A lower bound on the ²S energy of Zr³¹⁺, starting from three moments of the distance between electrons

In Zr³¹⁺, N = 9 electrons move around a fixed nucleus of charge Z = 40. In atomic units their nonrelativistic Hamiltonian is H = Σ h_i + Σ 1/r_ij, with h = −½∇² − Z/r and the second sum over the 36 pairs. We bound E, the lowest energy with total spin S = 1/2, orbital angular momentum L = 0 and even parity, in the continuum and not just in a basis set. H conserves those and the z components of S and L, so we fix them all. States and levels of H always mean those of this sector. Working is shown rounded, but the final bounds have been verified in interval arithmetic from the exact integrals. Bounds on E are rounded outwards, and the windows between them come from the printed numbers. Some other working uses unrounded values, so its last digits may not match, and a number printed as zero may only be small.

Shells and pairs
The levels of h are −Z²/2n², which is −800 for the K shell (1s) and −200 for the L shell (2s and 2p). Call everything orthogonal to them external, or X. There h ≥ −Z²/18 = −88.9. The lowest occupation of the shells is K²L⁷, with a one-electron energy of −(15/8)Z² = −3000. Its only ²S term comes from the configuration 1s² 2s 2p⁶.

The mean of any function of r₁₂ in a pair state is a combination of the direct and exchange radial integrals F^k and G^k of its k-th Legendre component. For Z = 1 these are:
integral | r₁₂ | 1/r₁₂ | 1/r₁₂²
F⁰(1s,1s) | 35/16 | 5/8 | 2/3
F⁰(1s,2s) | 1007/162 | 17/81 | 0.09007
G⁰(1s,2s) | −896/19683 | 16/729 | 512/10935
F⁰(1s,2p) | 2549/486 | 59/243 | 0.08833
G¹(1s,2p) | −896/2187 | 112/2187 | 256/3645
F⁰(2s,2s) | 2167/256 | 77/512 | 4/105
F⁰(2s,2p) | 2001/256 | 83/512 | 17/420
G¹(2s,2p) | −837/256 | 45/512 | 3/56
F⁰(2p,2p) | 1815/256 | 93/512 | 11/210
F²(2p,2p) | −165/256 | 45/512 | 2/21

They scale as 1/Z, Z and Z². Here are the pair states at Z = 40, with the mean number of pairs that the ²S term has in each.
pair | number | integrals | ⟨r₁₂⟩ | ⟨1/r₁₂⟩ | ⟨1/r₁₂²⟩
1s² ¹S | 1 | F⁰ | 0.05469 | 25.00 | 1067
1s2s ¹S | 1/2 | F⁰ + G⁰ | 0.1543 | 9.273 | 219.0
1s2s ³S | 3/2 | F⁰ − G⁰ | 0.1565 | 7.517 | 69.19
1s2p ¹P° | 3 | F⁰ + (1/3)G¹ | 0.1277 | 10.39 | 178.8
1s2p ³P° | 9 | F⁰ − (1/3)G¹ | 0.1345 | 9.029 | 103.9
2s² ¹S | 0 | F⁰ | 0.2116 | 6.016 | 60.95
2s2p ¹P° | 3/2 | F⁰ + (1/3)G¹ | 0.1682 | 7.656 | 93.33
2s2p ³P° | 9/2 | F⁰ − (1/3)G¹ | 0.2227 | 5.312 | 36.19
2p² ¹S | 1 | F⁰ + (2/5)F² | 0.1708 | 8.672 | 144.8
2p² ³P | 9 | F⁰ − (1/5)F² | 0.1805 | 6.562 | 53.33
2p² ¹D | 5 | F⁰ + (1/25)F² | 0.1766 | 7.406 | 89.90
The pairs 2s² ¹S and 2p² ¹S have the same symmetry. The element between them, −G¹(2s,2p)/√3, is 0.04719 for r₁₂ and −2.030 for 1/r₁₂.

The upper bound
Summed over the pairs, the repulsion is 25.00 + (1/2)·9.273 + (3/2)·7.517 + 3·10.39 + 9·9.029 + (3/2)·7.656 + (9/2)·5.312 + 8.672 + 9·6.562 + 5·7.406 = 293.5, so the hydrogenic state has the energy −2706.5. With Z − q in place of Z in its orbitals, it has −(15/8)(Z² − q²) + 7.338(Z − q). That is least at q = 1.96, and gives E ≤ −2713.6. Hydrogenic orbitals with the separate charges 39.6 for 1s, 37.8 for 2s and 36.3 for 2p, made orthogonal in order of n, give E ≤ −2717.8.

A first lower bound
Bazley's inequality says that 1/r₁₂ ≥ Π(Π r₁₂ Π)⁻¹Π for any projector Π on pair states. For each pair we may choose Π according to where the other electrons are, since that commutes with everything that acts on the pair. Take Π to project on the KK, KL or LL pair states, whichever makes the number of K electrons 2. The resulting Hamiltonian conserves the occupation of the shells. With two K electrons, each pair within the K and L shells keeps a repulsion of 1/⟨r₁₂⟩. The exception is 2s² ¹S with 2p² ¹S, whose 2 × 2 matrix has to be inverted. That gives them 5.036 and 6.239, with −1.391 between them. All other pairs keep nothing.

In K²L⁷ the repulsion kept is 18.29 + (1/2)·6.482 + (3/2)·6.388 + 3·7.830 + 9·7.433 + (3/2)·5.947 + (9/2)·4.491 + 6.239 + 9·5.541 + 5·5.662 = 235.0, which gives an energy of −2765.0. In K²L⁶X, the K and L electrons must have spin 0 or 1. Of such terms, 1s² 2s² 2p⁴ ³P keeps the least repulsion, 18.29 + 6.482 + 3·6.388 + 2·7.830 + 6·7.433 + 5.036 + 2·5.947 + 6·4.491 + (1/3)·6.239 + 4·5.541 + (5/3)·5.662 = 181.7. In the same way, each other occupation that occurs in the sector has a floor under its energy.
occupation | one-electron energy ≥ | lowest term | repulsion kept | floor
K²L⁶X | −2888.9 | 1s² 2s² 2p⁴ ³P | 181.7 | −2707.1
K²L⁵X² | −2777.8 | 1s² 2s² 2p³ ⁴S° | 139.9 | −2637.9
KL⁸ | −2400.0 | – | 0 | −2400.0
KL⁷X | −2288.9 | – | 0 | −2288.9
KL⁶X² | −2177.8 | – | 0 | −2177.8
L⁸X | −1688.9 | – | 0 | −1688.9
L⁷X² | −1577.8 | – | 0 | −1577.8
Of the remaining occupations that symmetry doesn't rule out, K²L⁴X³ has the lowest floor, −2562.7.
Every floor is higher, so E ≥ −2765.0.

Spending the spare energy
The other occupations have energy to spare, and we can trade it for more repulsion in the lowest one. Write V = 1/r₁₂, W = Π(Π r₁₂ Π)⁻¹Π and Q = 1 − Π. Bazley's inequality loses Δ = ΠVΠ − W. For any operator Y, expanding (1 − r₁₂Y)†V(1 − r₁₂Y) ≥ 0 gives V ≥ Y + Y† − Y†r₁₂Y. With Y = (1 − τ)W + τVΠ, that is V ≥ ΠVΠ − (1 − τ)²Δ + τ(QVΠ + ΠVQ). The last term takes the pair out of Π, and we remove it by completing a square with any κ > 0:
V ≥ ΠVΠ − (1 − τ)²Δ − τ²σ²/κ − κQ, where σ² = ΠV²Π − (ΠVΠ)².
The best τ is Δκ/(Δκ + σ²), which recovers τΔ. In return, a pair that is outside Π now attracts with strength κ. We use this only where the other electrons' shells are those of K²L⁷ less a pair in Π, with its own κ and τ for KK, KL and LL pairs, and keep Bazley's inequality elsewhere.

For example, 1s2p ³P° has Δ = 9.029 − 1/0.1345 = 1.60 and σ² = 103.9 − 9.029² = 22.3. For small κ a class of pairs recovers about κΔ²/σ². Q can be divided as well. Let a pair with both electrons external pay κ′ in place of κ. If σ′² is the share of σ² that comes from such states, then σ²/κ becomes (σ² − σ′²)/κ + σ′²/κ′. Finding σ′² takes further exact integrals, beyond the three moments. Summed over the pairs:
pairs | Δ | σ² | σ′² | Δ²/σ²
KK | 6.71 | 442 | 307 | 0.10
KL | 25.1 | 499 | 185 | 1.3
LL | 26.6 | 421 | 249 | 1.7

Each other occupation pays for every pair whose removal leaves the same shells as removing a pair from K²L⁷. Its spare energy, the height of its floor above −2765.0, has to cover both that payment and the gain in the bound.
occupation | spare energy | payment
K²L⁶X | 57.8 | 2κ_KL + 6κ_LL
K²L⁵X² | 127.1 | κ′_LL
KL⁸ | 365.0 | 8κ_KK + 28κ_KL
KL⁷X | 476.1 | κ_KK + 7κ_KL
KL⁶X² | 587.2 | κ′_KL
L⁸X | 1076 | 8κ_KK
L⁷X² | 1187 | κ′_KK

The occupation with the least to spare for each payment is K²L⁶X. A unit of its spare energy buys at first 1.3/2 = 0.63 from KL pairs or 1.7/6 = 0.28 from LL pairs, if κ′ = κ. It pays nothing for KK pairs, so only the other occupations limit κ_KK. We optimize the prices in several forms, to two digits, and note which occupation has the least left over.
form | κ_KK | κ_KL | κ_LL | κ′_KK | κ′_KL | κ′_LL | least left over | gain
all equal | 5.6 | 5.6 | 5.6 | 5.6 | 5.6 | 5.6 | K²L⁶X | 13.0
only KK pairs | 45 | 0 | 0 | 45 | 0 | 0 | KL⁸ | 2.7
only KK and KL pairs | 0 | 12 | 0 | 0 | 12 | 0 | KL⁸ | 9.5
only KK and LL pairs | 44 | 0 | 7.7 | 44 | 0 | 7.7 | K²L⁶X | 11.4
κ′ = κ in each class | 12 | 9 | 4.2 | 12 | 9 | 4.2 | K²L⁶X | 14.5
all free | 18 | 7 | 3.7 | 1100 | 560 | 100 | K²L⁶X | 21.5

The proof
KK pairs: σ²/κ is 135/18 + 307/1100 = 7.79, so take τ = 0.46 ≈ 6.71/(6.71 + 7.79). The loss is 0.54²·6.71 + 0.46²·7.79 = 3.61.
KL pairs: σ²/κ is 314/7 + 185/560 = 45.1, so take τ = 0.36 ≈ 25.1/(25.1 + 45.1). The loss is 0.64²·25.1 + 0.36²·45.1 = 16.1.
LL pairs: σ²/κ is 172/3.7 + 249/100 = 48.9, so take τ = 0.35 ≈ 26.6/(26.6 + 48.9). The loss is 0.65²·26.6 + 0.35²·48.9 = 17.2.
So K²L⁷ keeps a repulsion of 293.5 − 37.0 = 256.5, for an energy of −2743.5. After paying, the lowest other floors are −2707.1 − 2·7 − 6·3.7 = −2743.3 for K²L⁶X, −2400.0 − 8·18 − 28·7 = −2740.0 for KL⁸ and −2637.9 − 100 = −2737.9 for K²L⁵X².

Result
−2743.5 ≤ E ≤ −2717.8. The window of 25.7 is 8.8% of the hydrogenic state's repulsion, where Bazley's inequality alone left 47.2.